Quantum bond vibrations in a C₂₀H₁₄ skeleton with one five-membered ring, one six-membered ring, one seven-membered ring and one eight-membered ring

In a Su–Schrieffer–Heeger model without Coulomb terms, 20 π electrons in all, each of spin ½, move on 20 carbon atoms, bonded along 1–2–3–4–5–1, 3–11–12–13–14–15–16–10–11, 4–6–7–8–9–10, 14–20–19–18–17–15. The one-electron matrix h has −t on each of the 23 bonds, and each t is the coordinate of its own untruncated oscillator, with the potential (t − 1)²/κ and the quantum ω. In units of an unstrained bond's hopping, κ = 1 and ω = 0.1. Enclose the ground energy E, counted from the free oscillators' zero-point energy.

Bounds are rounded outwards (lower ones down, upper ones up), and both terms of a bond's energy are rounded so as to lower it. The tables' gaps come from the printed numbers.

At t = 1, det(x + h) = x²⁰ − 23x¹⁸ + 221x¹⁶ − 2x¹⁵ − 1158x¹⁴ + 30x¹³ + 3623x¹² − 176x¹¹ − 6959x¹⁰ + 514x⁹ + 8110x⁸ − 782x⁷ − 5444x⁶ + 584x⁵ + 1884x⁴ − 172x³ − 269x² + 8x + 9. The occupied Hückel levels are −2.446, −2.220, −1.849, −1.676, −1.430, −1.246, −1.048, −0.791, −0.628, −0.220, which before rounding give −27.107. A Lewis structure that doubles 1–2, 3–11, 4–5, 6–7, 8–9, 10–16, 12–13, 14–20, 15–17, 18–19, at t = 2, gives E ≤ −10·3 = −30.

At any geometry the electrons' energy is at least −tr|X|, with X = h − μ, and tr|X| ≤ tr(A + XA⁻¹X)/2 for every matrix A > 0. That is quadratic in the t's, so H lies above a set of softened harmonic oscillators. For μ = 0 and a diagonal A, each atom adds −A/2. A bond gains −ct², with c the mean of 1/A on its two atoms, and its ground energy is −c/(1 − κc) + (ω/2)(√(1 − κc) − 1).
A = 2.5, as in McClelland's bound, gives E ≥ −20·1.25 − 23(0.6667 + 0.0113) = −40.594. Better, take A = 2.4 on the 14 atoms with two bonds and 2.8 on the six atoms with three bonds:
nine bonds of type 2–2: c = 5/12, 1 − κc = 7/12, energy −0.7143 − 0.0119
ten bonds of type 2–3: c = 65/168, 1 − κc = 103/168, energy −0.6311 − 0.0109
four bonds of type 3–3: c = 5/14, 1 − κc = 9/14, energy −0.5556 − 0.01
So E ≥ −(14·2.4 + 6·2.8)/2 − 9·0.7262 − 10·0.642 − 4·0.5656 = −40.4182.

From above, relaxing the bonds to t = 1 + κp, with p the bond order, moves the levels to −3.80, −3.50, −2.94, −2.73, −2.33, −1.95, −1.72, −1.35, −1.01, −0.59, at an elastic cost of 8.419. From the unrounded levels, that determinant gives E ≤ −35.397, and mixing in states with one phonon and one electron–hole pair gives E ≤ −35.495 (40 ms). The unrounded levels' HOMO–LUMO gap goes from 0.432 to 1.020. The tables give upper minus lower bound relative to the upper bound's gain over Hückel, here 8.388. The choice A = |X|, with μ at the Fermi level, makes the inequality exact at one geometry. At the relaxed one its diagonal is 2.13, 2.07, 2.33, 2.36, 2.05, 2.10, 2.12, 2.14, 2.09, 2.41, 2.29, 2.14, 2.06, 2.43, 2.45, 1.98, 2.14, 2.19, 2.19, 2.15. The first two rows are worked above, and each later bound is a separate certificate with a full matrix A.
A | E ≥ | gap
a number | −40.594 | 61%
by number of bonds | −40.4182 | 59%
|X| with every t ≈ 1.59 | no bound: the oscillators are unstable | undefined
|X| at the relaxed geometry | −35.905 | 4.9%
optimized (50 ms) | −35.878 | 4.6%

At the relaxed geometry the comparison potential touches the true one and is convex, so for classical nuclei that geometry is the global minimum (to 10⁻⁶ in energy). The optimized A leaves frequencies of 0.34 to 0.80 times ω. Against the determinant it loses 0.481, 4.3% of that in the potential's minimum and 95.7% in zero-point energy, while the phonon admixture gains 0.098. Uncertified:
bonds | Hückel p | relaxed t | mean t in the lower bound
1–2 | 0.67 | 1.73 | 1.69
1–5 | 0.63 | 1.56 | 1.59
2–3 | 0.58 | 1.53 | 1.55
3–4 | 0.48 | 1.47 | 1.46
3–11 | 0.48 | 1.55 | 1.51
4–5 | 0.61 | 1.70 | 1.65
4–6 | 0.48 | 1.36 | 1.41
6–7 | 0.75 | 1.86 | 1.81
7–8 | 0.52 | 1.37 | 1.42
8–9 | 0.76 | 1.87 | 1.82
9–10 | 0.46 | 1.35 | 1.38
10–11 | 0.48 | 1.46 | 1.45
10–16 | 0.64 | 1.73 | 1.70
11–12 | 0.57 | 1.51 | 1.52
12–13 | 0.71 | 1.77 | 1.75
13–14 | 0.53 | 1.46 | 1.47
14–15 | 0.50 | 1.54 | 1.52
14–20 | 0.57 | 1.58 | 1.57
15–16 | 0.54 | 1.48 | 1.49
15–17 | 0.57 | 1.57 | 1.56
17–18, 19–20 | 0.71 | 1.72 | 1.71
18–19 | 0.61 | 1.59 | 1.59

one change | range of relaxed t | E ≥, relaxed A | E ≥, optimized A | E ≤ | gap
ω = 0.03 | as above | −35.550 | −35.547 | −35.428 | 1.4%
ω = 0.3 | as above | −36.918 | −36.744 | −35.661 | 13%
ω = 0.5 | as above | −37.932 | −37.538 | −35.799 | 20%
ω = 1 | as above | −40.466 | −39.337 | −36.075 | 36%
κ = 0.1 | 1.05 to 1.08 | −27.994 | −27.993 | −27.942 | 6.1%
κ = 0.2 | 1.09 to 1.16 | −28.876 | −28.874 | −28.776 | 5.9%
κ = 0.3 | 1.13 to 1.24 | −29.757 | −29.752 | −29.612 | 5.6%
κ = 1.2 | 1.39 to 2.06 | unstable | −37.634 | −37.195 | 4.4%
κ = 1.5 | 1.45 to 2.35 | unstable | −40.290 | −39.774 | 4.1%